Ground state of 6 logarithmic charges on the half-line x > −6 beside 2 fixed charges

6 classical unit charges move on the half-line x > −6, with the pair energy −ln|x − x′|. Each also has the energy U(x) = (1/2)x − 3 ln|x + 6| − ln|x|, from a uniform field, a charge 3 fixed at −6 and a charge 1 fixed at 0. Find the lowest energy E₀, and how many charges lie on each side of 0.

Bounds, including the cost of any other n, are rounded outwards (lower ones down, upper ones up). Gaps come from the printed bounds.

With the order fixed, and the number n of charges left of 0, every term is convex, so the energy lies above its tangent plane and a stationary point is that sector's minimum. Following Stieltjes, let y = Π(x − x_i). The force on x_i from the other mobile charges is y″/(2y′), and must equal U′ = 1/2 − 3/(x + 6) − 1/x. So (x² + 6x)y″ + (−x² + 2x + 12)y′ vanishes at all 6 zeros of y, and is a multiple of y. The leading power fixes the factor as −6x + λ, with λ still free.

Moving −6xy to the left leaves a tridiagonal eigenvalue problem for λ:
1 ↦ 6x
x ↦ 5x² + 2x + 12
x² ↦ 4x³ + 6x² + 36x
x³ ↦ 3x⁴ + 12x³ + 72x²
x⁴ ↦ 2x⁵ + 20x⁴ + 120x³
x⁵ ↦ x⁶ + 30x⁵ + 180x⁴
x⁶ ↦ 42x⁶ + 252x⁵
The leading minors of λ minus this matrix, by the three-term recursion, are
λ
λ² − 2λ − 72
λ³ − 8λ² − 240λ + 432
λ⁴ − 20λ³ − 432λ² + 3888λ + 15552
λ⁵ − 40λ⁴ − 392λ³ + 15408λ² + 24192λ − 466560
λ⁶ − 70λ⁵ + 448λ⁴ + 34368λ³ − 282528λ² − 2592000λ + 8398080
λ⁷ − 112λ⁶ + 3136λ⁵ + 25632λ⁴ − 1627200λ³ + 5391360λ² + 111165696λ − 235146240

The last has 7 real roots. Each gives a y with a different n, as isolating its zeros in interval arithmetic shows, so every sector is covered. Σx and E use the unrounded zeros.
λ | Σx | zeros | n | E, at least
−19.114 | 61.114 | 1.072, 3.276, 6.419, 10.572, 16.045, 23.729 | 0 | −60.9444
−7.902 | 49.902 | −3.592, 1.924, 5.08, 9.263, 14.761, 22.466 | 1 | −64.2131
2.033 | 39.967 | −4.106, −2.224, 3.614, 7.931, 13.5, 21.25 | 2 | −64.900930
12.694 | 29.306 | −4.431, −2.946, −1.268, 6.179, 11.96, 19.813 | 3 | −63.2376
25.536 | 16.464 | −4.688, −3.468, −2.085, −0.765, 9.651, 17.818 | 4 | −58.9432
40.69 | 1.31 | −4.894, −3.872, −2.702, −1.509, −0.509, 14.797 | 5 | −51.5632
58.062 | −16.062 | −5.06, −4.191, −3.187, −2.127, −1.132, −0.366 | 6 | −40.5863
Each sector attains its E, so −64.900930 ≤ E₀ ≤ −64.900929, with n = 2. Any other n costs at least 0.68 more. For n = 2, y ≈ x⁶ − 39.97x⁵ + 432.9x⁴ − 194.5x³ − 12502x² + 12720x + 75080.

Cluster bounds, for comparison. Averaging over all subsets of m charges, E is 30/(m(m − 1)) times the mean energy of a subset in the weaker field tU, with t = (m − 1)/5. The same equation gives a subset's minimum. The last column is the gap per pair, relative to the unit coupling.
m | t | best positions | minimum | factor | lower bound | gap
2 | 1/5 | −3.25, 14.392 | −4.94119 | 15 | −74.118 | 61%
3 | 2/5 | −3.454, 5.721, 18.023 | −13.97526 | 5 | −69.877 | 33%
4 | 3/5 | −3.535, 3.402, 9.977, 20.09 | −26.92336 | 5/2 | −67.309 | 16%
5 | 4/5 | −4.123, −1.987, 5.026, 11.204, 19.989 | −43.71509 | 3/2 | −65.573 | 4.5%